Using the spin of an open shell in a 2-RDM bound: 7 electrons in 6 orbitals of the radical C=N[S] with its H4–C–N–S dihedral at 160°

The radical CH₂NS (SMILES C=N[S]), turned about its C–N bond so that the dihedral H4–C–N–S is 160° (from 180°). Bond lengths in Å: C–N 1.26; N–S 1.55. We keep 7 electrons in 6 localized ROHF/6-31G* orbitals of the doublet, and freeze the other 24. Filled in the mean field: 1 = σ(N–S), 2 = π(C–N), 3 = π(N–S). Half filled: 4 = π*(N–S). Empty: 5 = π*(C–N), 6 = σ*(N–S).

H = Σ h_pq E_pq + ½ Σ (pq|rs)(E_pq E_rs − δ_qr E_ps), where E_pq = a_p†a_q + b_p†b_q, and a and b annihilate up and down electrons. Our bounds are for this finite model, defined by these rounded integrals, with h_pq = h_qp, (pq|rs) = (qp|rs) = (rs|pq) and all others zero. Repulsion integrals under 10 were replaced by their mean field. All energies are in millihartree.
h11 = −4079, h22 = −3020, h33 = −3277, h44 = −2407, h55 = −2584, h66 = −2618, h12 = −19, h13 = −1, h14 = 21, h16 = −480, h23 = −4, h24 = −3, h25 = 622, h34 = −390, h36 = −84, h45 = 3, h46 = −46, h56 = −27
(11|11) = 764, (11|22) = 450, (11|33) = 549, (11|44) = 407, (11|55) = 438, (11|66) = 588, (22|22) = 512, (22|33) = 435, (22|44) = 294, (22|55) = 495, (22|66) = 372, (33|33) = 535, (33|44) = 381, (33|55) = 417, (33|66) = 457, (44|44) = 410, (44|55) = 292, (44|66) = 407, (55|55) = 510, (55|66) = 367, (66|66) = 533
(12|12) = 35, (13|13) = 71, (14|14) = 15, (15|15) = 33, (16|16) = 125, (23|23) = 18, (25|25) = 147, (26|26) = 12, (34|34) = 98, (35|35) = 15, (36|36) = 31, (46|46) = 25, (56|56) = 17
(11|13) = 10, (11|16) = 120, (11|25) = −157, (11|34) = 68, (22|14) = −10, (22|16) = 99, (22|25) = −50, (22|34) = 99, (22|36) = 29, (22|46) = 16, (33|13) = −18, (33|14) = −17, (33|16) = 89, (33|25) = −120, (33|34) = 98, (33|36) = 13, (33|46) = 12, (44|25) = −63, (44|34) = −24, (55|14) = −10, (55|16) = 96, (55|25) = −22, (55|34) = 90, (55|36) = 24, (55|46) = 13, (66|13) = 23, (66|14) = 11, (66|16) = 54, (66|25) = −116, (66|34) = 17
(12|15) = −32, (12|26) = 15, (12|56) = −21, (13|14) = 17, (13|16) = −13, (13|25) = 12, (13|34) = −30, (13|46) = 23, (14|16) = −10, (14|34) = −17, (14|36) = 10, (15|26) = −16, (15|35) = −10, (15|56) = 21, (16|25) = −56, (16|34) = 75, (16|36) = 26, (16|46) = 12, (23|35) = −14, (25|34) = −38, (26|56) = −13, (34|36) = 24

How cheaply can we narrow the window on the energy E of the lowest doublet, and how much comes from its spin alone? The variational 2-RDM (two-electron reduced density matrix) lower bound, or bootstrap, is a semidefinite program. Its unknowns are the one- and two-body moments (expectation values), and it minimizes ⟨H⟩ under conditions that the true state meets. The moments that it finds, the minimizer, need not be those of any state. They can be taken real, and averaged over spin rotations. For an open shell, averaging over rotations makes the program smaller but the bound weaker. We start with the sum rules ⟨N⟩ = 7, ⟨E_pq N⟩ = 7⟨E_pq⟩ and ⟨S²⟩ = ¾, and with ⟨O†O⟩ ≥ 0 for every O that removes two electrons (the P condition), adds two (Q) or moves one (G). Our plan from the start is to take the state with Sz = S in place of the average over rotations. In the first step we compare that with some cheap conditions, and then we set a target for the gap. At each later step we try further conditions, going on to larger ones, up to a limit, if none gains much. We shortlist them by their results, and from that list keep the cheapest that meets the target, or else the cheapest that gains at least nine tenths as much as the best.

For orbital 1, say, α1 = a1†a1, β1 = b1†b1, α1′ = 1 − α1, n1 = E11, m1 = 2 − n1, S1 is its spin, and z1, s1 and d1 project on zero, single and double occupation. A configuration lists the number of electrons in each orbital. The upper bound comes from a trial state, here the lowest doublet eigenvector, at −13859.449. Its main configurations, with their weights rounded down, are 222100 95.3%, 202120 3.0%, 121201 0.40%, 022102 0.28%, 112111 0.25%, 211210 0.22%. Numbers are computed in floating point unless they are called proved. Proved bounds are rounded outwards. Unproved energies and gains can be off by 1 in their last digit, as we round them so that they add up. Working uses the printed numbers, an expectation value given without working uses the unrounded moments, and a 0 may be a small number rounded.

Step 1. P, Q and G give −13864.308, which leaves a gap of 4.859. We show a few of the moments, rounded, in units of 10⁻⁴. We mostly pick ones that differ a lot from the trial state's, or that a test below depends on.
moment | meaning | trial state | minimizer
d6 | σ*(N–S) doubly occupied | 41 | 65
m1n5 | holes in σ(N–S) times electrons in π*(C–N) | 45 | 201
n5n6 | electrons in π*(C–N) times electrons in σ*(N–S) | 38 | 217
S1·S4 | spin correlation of σ(N–S) and π*(N–S) | 0 | 20
S2·S4 | spin correlation of π(C–N) and π*(N–S) | 0 | 13
S5·S6 | spin correlation of π*(C–N) and σ*(N–S) | −15 | −26
E61E43 | electrons from σ(N–S) to σ*(N–S) and from π(N–S) to π*(N–S) | −900 | −1040
Against the trial state, the minimizer changes the terms of H that move no electrons by +6.71. Among the others, it saves most on moving two electrons from σ(N–S) and π(N–S) to π*(N–S) and σ*(N–S) (−2.22), then two electrons from π(C–N) and π(N–S) to π*(N–S) and π*(C–N) (−1.50), then a pair from σ(N–S) to σ*(N–S) (−1.47).

In this step we search separately for inequalities that involve the total spin, and reserve up to two numbered tests for them, even if other kinds of test promise more. To find the other numbered tests, we scan thousands of simple inequalities and equations at the minimizer, and pick a few that it breaks, favouring short ones with a large estimated gain. For contrast, we sometimes add one that it meets.

(1) While π*(N–S) holds one electron, the other orbitals have spin 0 or 1, to make ½ in all. Then S4·S = ½(S² + S4² − (S − S4)²) is ¾ or −¼. So S4·S ≤ ¾ s4.
⟨S4·S⟩ = ⟨¾ s4 + S1·S4 + S2·S4 + S3·S4 + S4·S5 + S4·S6⟩ = ¾(9896) + 20 + 13 + (−19) + (−7) + 8 = 7437
⟨¾ s4 − S4·S⟩ = ¾(9896) − 7437 = −15, which is impossible. The trial state gives 0.4.

(2) Let T = S3 + S4, the spin of π(N–S) and π*(N–S), and R = S − T. They must couple to spin ½, so T·S = ½(S² + T² − R²) is 0 if T² = 0, and otherwise has these ranges: T² = ¾, −¼ to ¾; T² = 2, −½ to 1. So T² − T·S ≥ 0.
⟨T·R⟩ = ⟨S1·S3 + S2·S3 + S3·S5 + S3·S6 + S1·S4 + S2·S4 + S4·S5 + S4·S6⟩ = −23 + 0 + 0 + 11 + 20 + 13 + (−7) + 8 = 22
With T·S = T² + T·R, ⟨T² − T·S⟩ = ⟨−T·R⟩ = −22, which is impossible. The trial state gives 6. Mixing in 22/28 ≈ 79% of the trial state would repair it, so alone it can close at most that much of the gap.

(3) W = 2 S1·S6 + S5·S6 vanishes unless σ*(N–S) has an unpaired electron. If only orbital 1 has one too, W ≥ −3/2, and if only 5 has, W ≥ −¾. If both have, W is ¾ in the quartet and −¾ ± ½√3 in the doublets. So, rounding down, W ≥ −(13/8) s6.
⟨(13/8) s6 + 2 S1·S6 + S5·S6⟩ = (13/8)(61) + 2(−46) + (−26) ≈ −18.9, which is impossible. The trial state gives 26.4.

Erdahl's T1 condition is ⟨O†O + OO†⟩ ≥ 0 for any sum O of products of three annihilators. The three-body terms cancel. T2 is like T1, but for products of a creator followed by two annihilators. Braces limit O to some orbitals. Three sets in braces give the orbitals for each of O's three factors. Doublet or quartet limits O to that spin. We can ask that a few orbitals have a positive reduced density matrix, with only the electron numbers and spins that the other orbitals can complete. Its higher moments are new unknowns, shared with any other condition on those orbitals.
A condition's cost is its number of Lagrange multipliers: one for an equation or inequality, and r(r + 1)/2 for each spin block with r rows, which makes 2034 for P, Q and G. Its least eigenvalue is that of its matrix at the current minimizer, in the moments' units, with a row for each distinct product of operators. Its gain is the rise in the bound when we add it and solve again. A density matrix has a row for each allowed state. Higher moments are chosen to make the least eigenvalue as large as possible, even where kept conditions share them.
Instead of averaging over rotations, we can take the member |ψ⟩ of the multiplet with Sz = S. Its up and down moments are then separate unknowns, the sum rules say that N↑ − 4, N↓ − 3 and S₊ = Σ a_p†b_p annihilate it, and each block has one change in Sz instead of one spin.
To search for good orbitals for a type of condition, we estimate the gains of many choices, solve with up to three of the most promising, and list the best. Other candidates may just take the orbitals of a numbered test. In all we solve with 16 conditions, and list 10.
condition | cost | least eigenvalue | gain
(2) alone | 1 | – | 0.051
(1) alone | 1 | – | 0.021
(2) for every choice of orbitals | 15 | – | 0.051
density matrix of {1,5,6} | 104 | −1.2 | 0.261
(3) for every choice of orbitals | 120 | – | 0.028
T1 on {1,6}{1,3,4}{3,4,6} | 181 | −38 | 0.997
density matrix of {1,3,4,6} | 846 | −1.3 | 1.732
quartet T2 on {1,2,3,5,6} | 1275 | −27 | 1.605
T2 on {1,3,4,6}†{1,3,4}{1,4,6} | 1896 | −46 | 1.236
P, Q and G for Sz = S | 5772 | – | 1.955
Taking Sz = S gains most in this table, but we put a low cap on the others' cost. Adding all of T1 instead would gain 2.782 at a cost of 2695. As planned, we take Sz = S from now on, and the gap falls to 2.904. We set a target of 0.3.

Step 2.
moment | meaning | trial state | minimizer
d6 | σ*(N–S) doubly occupied | 41 | 56
n5n6 | electrons in π*(C–N) times electrons in σ*(N–S) | 38 | 154
α4 − β4 | spin density of π*(N–S) | 9910 | 9872
α5 − β5 | spin density of π*(C–N) | 4 | 30
E61² | a pair from σ(N–S) to σ*(N–S) | −1077 | −1202

The negative eigenvalues of the whole T1 matrix, over spin orbitals, add up to −565 in those units, with most weight on products of the orbitals 125 (8%), 126 (7%), 156 (7%) and 346 (5%). Those of T2 add up to −2938, led by 5†25 (3%), 6†25 (3%), 6†16 (3%) and 2†25 (3%).

(4) In a doublet, the spins of π(N–S) and π*(N–S) are correlated equally along every axis, since 3 S3z S4z − S3·S4 has spin 2, which can't couple ½ to ½.
⟨3 S3z S4z − S3·S4⟩ = ⟨−½ α3′α4 + ½ β3′α4 + ½ α3′β4 + a3†b4†b3a4 − ½ β3′β4⟩ = −½(26) + ½(98) + ½(15) + 2 − ½(102) = −5.5, which is impossible.

(5) This tests the amplitude for moving two electrons from σ(N–S) and π*(C–N) to π(C–N) and σ*(N–S) with the T2 operators u = a6†b1b6, v = a6†b2b5 and w = a5†b2b6, writing (u,v) for ⟨u†v + vu†⟩.
(u,u) = ⟨β1α6′β6 + β1′α6β6′⟩ = ⟨β6 + β1′α6 − β1′β6 − α6β6⟩ = 79 + 50 − 73 − 56 = 0
(v,v) = ⟨β2β5α6′ + β2′β5′α6⟩ = ⟨β5 − β2′β5 + β2′α6 − β5α6⟩ = 358 − 355 + 40 − 44 = −1, which is already impossible
(w,w) = ⟨β2α5′β6 + β2′α5β6′⟩ = ⟨β6 + β2′α5 − β2′β6 − α5β6⟩ = 79 + 343 − 16 − 49 = 357
(u,v) = ⟨b1†b6†b5b2⟩ = 3
(u,w) = ⟨−a6†b2†b1a5⟩ = −54
(v,w) = ⟨−a6†b6†b5a5⟩ = 1
For O = 8u − 3v + w, (O,O) = 64(0) + 9(−1) + 357 − 48(3) + 16(−54) − 6(1) = −666, which is impossible. The trial state gives 190. So alone it can close at most 666/856 ≈ 78% of the gap.

Spin-resolved P, Q and G count only the part of O|ψ⟩ whose spin equals its Sz = M ≥ 0. With O′ = [S₊, O] and O″ = [S₊, O′], its squared norm is ⟨O†O⟩ − ⟨O′†O′⟩/(2M + 2) + ⟨O″†O″⟩/(2(2M + 2)(2M + 3)). The quadrupole sum rules say that all two-body operators of spin 2 have zero expectation in a doublet.
We solve with 15 conditions, and list 11.
condition | cost | least eigenvalue | gain
(5) alone | 1 | – | 0.094
quadrupole sum rules | 120 | – | 0.124
T1 on {1,3,4,6} | 620 | −13 | 0.511
T2 on {1,6}†{1,6}{2,5} | 672 | −20 | 0.468
T2 on {5,6}†{1,2}{5,6} | 672 | −13 | 0.196
spin-resolved P | 786 | −3.1 | 0.023
spin-resolved Q | 786 | −6.2 | 0.044
density matrices of {1,3,4}, {1,3,6}, {1,4,6} and {2,5,6} | 872 | – | 0.463
T1 on {2,5}{1,2,6}{1,2,3,6} | 1350 | −21 | 0.606
T2 on {1,3,6} | 1422 | −9.6 | 0.136
spin-resolved G | 3294 | −6.1 | 0.180
We keep T1 on {2,5}{1,2,6}{1,2,3,6}, and the gap falls to 2.298.

Step 3.
moment | meaning | trial state | minimizer
m1n5 | holes in σ(N–S) times electrons in π*(C–N) | 45 | 137
n5n6 | electrons in π*(C–N) times electrons in σ*(N–S) | 38 | 170
α4 − β4 | spin density of π*(N–S) | 9910 | 9869
α5 − β5 | spin density of π*(C–N) | 4 | 25
E61² | a pair from σ(N–S) to σ*(N–S) | −1077 | −1147

The negative eigenvalues of T1 add up to −435, led by 146 (7%), 136 (6%), 255 (5%) and 155 (5%). Those of T2 add up to −2278, led by 5†26 (3%), 6†25 (3%), 2†15 (3%) and 5†16 (3%).

(6) The spin of σ(N–S) can't pair fully with π(C–N) and σ*(N–S) at once. They have spin j ≤ 1, and its product with a spin ½ is at least −(j + 1)/2. So S1·(S2 + S6) ≥ −s1.
⟨s1 + S1·S2 + S1·S6⟩ = 69 + (−18) + (−41) = 10, so it holds. The trial state gives 19.3.

(7) This tests the amplitude for moving a pair from π(C–N) to π*(C–N) with the T2 operators u = a6†a2b5, v = a1†a2b2, w = a6†b2a5 and x = a1†a5b5.
(u,u) = ⟨α2β5α6′ + α2′β5′α6⟩ = ⟨β5 − α2′β5 + α2′α6 − β5α6⟩ = 7
(v,v) = ⟨α1′α2β2 + α1α2′β2′⟩ = ⟨α1′ − α1′α2′ − α1′β2′ + α2′β2′⟩ = 351
(w,w) = ⟨β2α5α6′ + β2′α5′α6⟩ = ⟨α5 − β2′α5 + β2′α6 − α5α6⟩ = 41
(x,x) = ⟨α1′α5β5 + α1α5′β5′⟩ = ⟨1 − α1′ − α5 − β5 + α1′α5 + α1′β5 + α5β5⟩ = 9581
(u,v) = ⟨−a6†b2†b5a1⟩ = 47
(u,w) = ⟨−a2†b5†b2a5⟩ = −15
(u,x) = ⟨a5†a6†a2a1⟩ = −112
(v,w) = ⟨−a2†a6†a5a1⟩ = −89
(v,x) = ⟨a5†b5†b2a2⟩ = −1748
(w,x) = ⟨a6†b5†b2a1⟩ = 309
For O = 8u − 7v − 3w − x, (O,O) = 64(7) + 49(351) + 9(41) + 9581 − 112(47) − 48(−15) − 16(−112) + 42(−89) + 14(−1748) + 6(309) = −1511, which is impossible. The trial state gives 1065. So alone it can close at most 1511/2576 ≈ 59% of the gap.

T2′ extends T2 by letting each of its two squares add its own single annihilators, on any of the same orbitals, to O.
We solve with 21 conditions, and list 12. From a long list like this one we also drop some at random, but never the best of all.
condition | cost | least eigenvalue | gain
(7) alone | 1 | – | 0.033
(7) with any coefficients | 10 | −13 | 0.073
quadrupole sum rules | 120 | – | 0.074
T1 on {1,3,4,6} | 620 | −14 | 0.436
density matrices of {1,3,6}, {1,4,6} and {2,5,6} | 654 | – | 0.433
spin-resolved P | 786 | −2.3 | 0.016
spin-resolved Q | 786 | −5.0 | 0.032
T1 on {1}{1,3,5,6}{2,3,4,5,6} | 1350 | −12 | 0.334
T2′ on {1,3,6} | 1896 | −7.5 | 0.162
T1 on {1,2,3,5,6} | 2660 | −25 | 0.723
T2 on {1,5,6}†{2,5}{1,2,5,6} | 2892 | −21 | 0.254
spin-resolved G | 3294 | −5.5 | 0.111
We keep T1 on {1,2,3,5,6}, and the gap falls to 1.575.

Step 4.
moment | meaning | trial state | minimizer
z1 | σ(N–S) empty | 32 | 37
n5n6 | electrons in π*(C–N) times electrons in σ*(N–S) | 38 | 107
α4 − β4 | spin density of π*(N–S) | 9910 | 9876
α5 − β5 | spin density of π*(C–N) | 4 | 16
E51E62 | electrons from σ(N–S) to π*(C–N) and from π(C–N) to σ*(N–S) | 86 | 215
Against the trial state, the minimizer changes the terms of H that move no electrons by +2.56. Among the others, it saves most on moving two electrons from σ(N–S) and π(C–N) to π*(C–N) and σ*(N–S) (−0.69), then a pair from σ(N–S) to σ*(N–S) (−0.68), then two electrons from π(C–N) and π(N–S) to π*(N–S) and π*(C–N) (−0.62).

The negative eigenvalues of T1 add up to −234, led by 146 (9%), 346 (7%), 356 (6%) and 345 (5%). Those of T2 add up to −1430, led by 5†25 (3%), 1†16 (3%), 6†16 (3%) and 2†16 (3%).

(8) In a doublet, the spins of π(C–N) and π(N–S) are correlated equally along every axis, since 3 S2z S3z − S2·S3 has spin 2, which can't couple ½ to ½.
⟨3 S2z S3z − S2·S3⟩ = ⟨½ α2′α3′ − ½ β2′α3′ − ½ α2′β3′ + a2†b3†b2a3 + ½ β2′β3′⟩ = ½(1) − ½(6) − ½(22) + (−1) + ½(18) = −5.5, which is impossible.

(9) This tests the amplitude for moving two electrons from σ(N–S) and π*(C–N) to π(C–N) and σ*(N–S) with the T2 operators u = a1†b1b6, v = a3†b1b4, w = a2†b1b5 and x = a6†b3b6.
(u,u) = ⟨α1′β1β6 + α1β1′β6′⟩ = ⟨β1′ − α1′β1′ + α1′β6 − β1′β6⟩ = 68 − 37 + 41 − 65 = 7
(v,v) = ⟨β1α3′β4 + β1′α3β4′⟩ = ⟨β1′ − β1′α3′ − β1′β4 + α3′β4⟩ = 68 − 7 − 21 + 12 = 52
(w,w) = ⟨β1α2′β5 + β1′α2β5′⟩ = ⟨β1′ − β1′α2′ − β1′β5 + α2′β5⟩ = 68 − 17 − 12 + 321 = 360
(x,x) = ⟨β3α6′β6 + β3′α6β6′⟩ = ⟨β6 + β3′α6 − β3′β6 − α6β6⟩ = 80 + 53 − 30 − 54 = 49
(u,v) = ⟨−a3†b6†b4a1⟩ = 11
(u,w) = ⟨−a2†b6†b5a1⟩ = −53
(u,x) = ⟨−a6†b1†b3a1⟩ = −5
(v,w) = ⟨−a3†b5†b4a2⟩ = 3
(v,x) = 0
(w,x) = 0
For O = 13u − 3v + 2w + x, (O,O) = 169(7) + 9(52) + 4(360) + 49 − 78(11) + 52(−53) + 26(−5) − 12(3) − 6(0) + 4(0) = −640, which is impossible. The trial state gives 933. So alone it can close at most 640/1573 ≈ 41% of the gap.

We solve with 14 conditions, and list 12.
condition | cost | least eigenvalue | gain
(9) alone | 1 | – | 0.026
(9) with any coefficients | 10 | −3.2 | 0.028
quadrupole sum rules | 120 | – | 0.070
spin-resolved P | 786 | −1.1 | 0.008
spin-resolved Q | 786 | −4.2 | 0.037
density matrices of {1,3,5}, {1,3,6}, {1,4,6} and {3,4,6} | 872 | – | 0.159
T2 on {1,3,6} | 1422 | −4.0 | 0.015
T1 on {1,3,4,5,6} | 2660 | −10 | 0.235
spin-resolved G | 3294 | −4.7 | 0.082
T2 on {1,2,5,6} | 8432 | −11 | 0.237
all of T1 | 8610 | −16 | 0.723
T2 on {1,2,5,6}†{1,6}{2,4,5,6} | 8644 | −9.7 | 0.247
We keep all of T1, and the gap falls to 0.852.

Step 5.
moment | meaning | trial state | minimizer
m3 | holes in π(N–S) | 111 | 132
n5n6 | electrons in π*(C–N) times electrons in σ*(N–S) | 38 | 74
α3 − β3 | spin density of π(N–S) | 77 | 90
α4 − β4 | spin density of π*(N–S) | 9910 | 9887
E51E62 | electrons from σ(N–S) to π*(C–N) and from π(C–N) to σ*(N–S) | 86 | 135

The negative eigenvalues of T2 add up to −358, led by 1†16 (6%), 2†16 (5%), 5†25 (4%) and 3†16 (4%).

(10) In a doublet, the spins of σ(N–S) and π*(N–S) are correlated equally along every axis, since 3 S1z S4z − S1·S4 has spin 2, which can't couple ½ to ½.
⟨3 S1z S4z − S1·S4⟩ = ⟨−½ α1′α4 + ½ β1′α4 + ½ α1′β4 + a1†b4†b1a4 − ½ β1′β4⟩ = −½(72) + ½(63) + ½(28) + (−3) − ½(20) = −3.5, which is impossible.

We solve with 12 conditions, and list 11.
condition | cost | least eigenvalue | gain
quadrupole sum rules | 120 | – | 0.049
spin-resolved P | 786 | 0.53 | 0.000
spin-resolved Q | 786 | −1.8 | 0.018
T2 on {1,6}†{2,5}{1,3,5,6} | 2190 | −5.6 | 0.107
spin-resolved G | 3294 | −0.99 | 0.021
T2 on {1,2,5,6} | 8432 | −6.0 | 0.109
T2′ on {1,2,5,6} | 9912 | −7.1 | 0.120
T2′ on {1,2,3,6}†{1,2,3,5}{1,3,5,6} | 21946 | −6.9 | 0.209
T2′ on {1,2,3,5,6} | 36960 | −8.6 | 0.311
T2 on {1,2,3,4,5,6}†{1,2,3,5,6}{1,2,3,5,6} | 47970 | −7.8 | 0.441
T2 on {1,2,3,5,6}†{1,2,5,6}{1,2,3,4,6} | 55820 | −7.5 | 0.418
We keep T2 on {1,2,3,4,5,6}†{1,2,3,5,6}{1,2,3,5,6}, and the gap falls to 0.411.

Step 6.
moment | meaning | trial state | minimizer
m3 | holes in π(N–S) | 111 | 120
s4 | π*(N–S) singly occupied | 9910 | 9904
α3 − β3 | spin density of π(N–S) | 77 | 82
α4 − β4 | spin density of π*(N–S) | 9910 | 9899
E61E52 | electrons from σ(N–S) to σ*(N–S) and from π(C–N) to π*(C–N) | 827 | 853

The negative eigenvalues of T2 add up to −58, led by 2†25 (8%), 5†25 (8%), 1†16 (4%) and 3†14 (3%).

condition | cost | least eigenvalue | gain
quadrupole sum rules | 120 | – | 0.014
spin-resolved P | 786 | −0.02 | 0.000
spin-resolved Q | 786 | −0.44 | 0.004
density matrices of {1,2,3}, {1,2,4}, {1,2,5} and {1,2,6} | 872 | – | 0.000
spin-resolved G | 3294 | −0.55 | 0.009
T2 on {1,2,3,5,6}†{1,2,5,6}{1,2,3,4,6} | 55820 | −1.1 | 0.033
The last addition has cut the gain of T2 on {1,2,3,5,6}†{1,2,5,6}{1,2,3,4,6} from 0.418 to 0.033. We keep T2 on {1,2,3,5,6}†{1,2,5,6}{1,2,3,4,6}, and the gap falls to 0.378.

We stop here, as the conditions have grown too costly.

The bound falls short of the target. All three spin-resolved conditions and the quadrupole sum rules, in place of our additions, would leave 2.557. Leaving out each addition in turn would lose 0.000, 0.000, 0.099, 0.056 and 0.033. For comparison, P, Q and G for Sz = S would leave 0.852 with all of T1 at a cost of 8610, or 0.055 with all of T2′ at a cost of 109632.

For the conditions that we kept, the Lagrange multipliers write H as a constant plus terms with nonnegative expectation values (a sum-of-squares certificate, too long to print). Rounding them and the trial state, checking in exact arithmetic and rounding the result outwards proves −13859.827 ≤ E ≤ −13859.448.
Evaluating the certificate in the trial state shows where the remaining gap is, rounded so as to add up: 0.025 in Q, 0.156 in G, 0.050 in all of T1, 0.079 in T2 on {1,2,3,4,5,6}†{1,2,3,5,6}{1,2,3,5,6} and 0.068 in T2 on {1,2,3,5,6}†{1,2,5,6}{1,2,3,4,6}. The other conditions have under 0.001 each.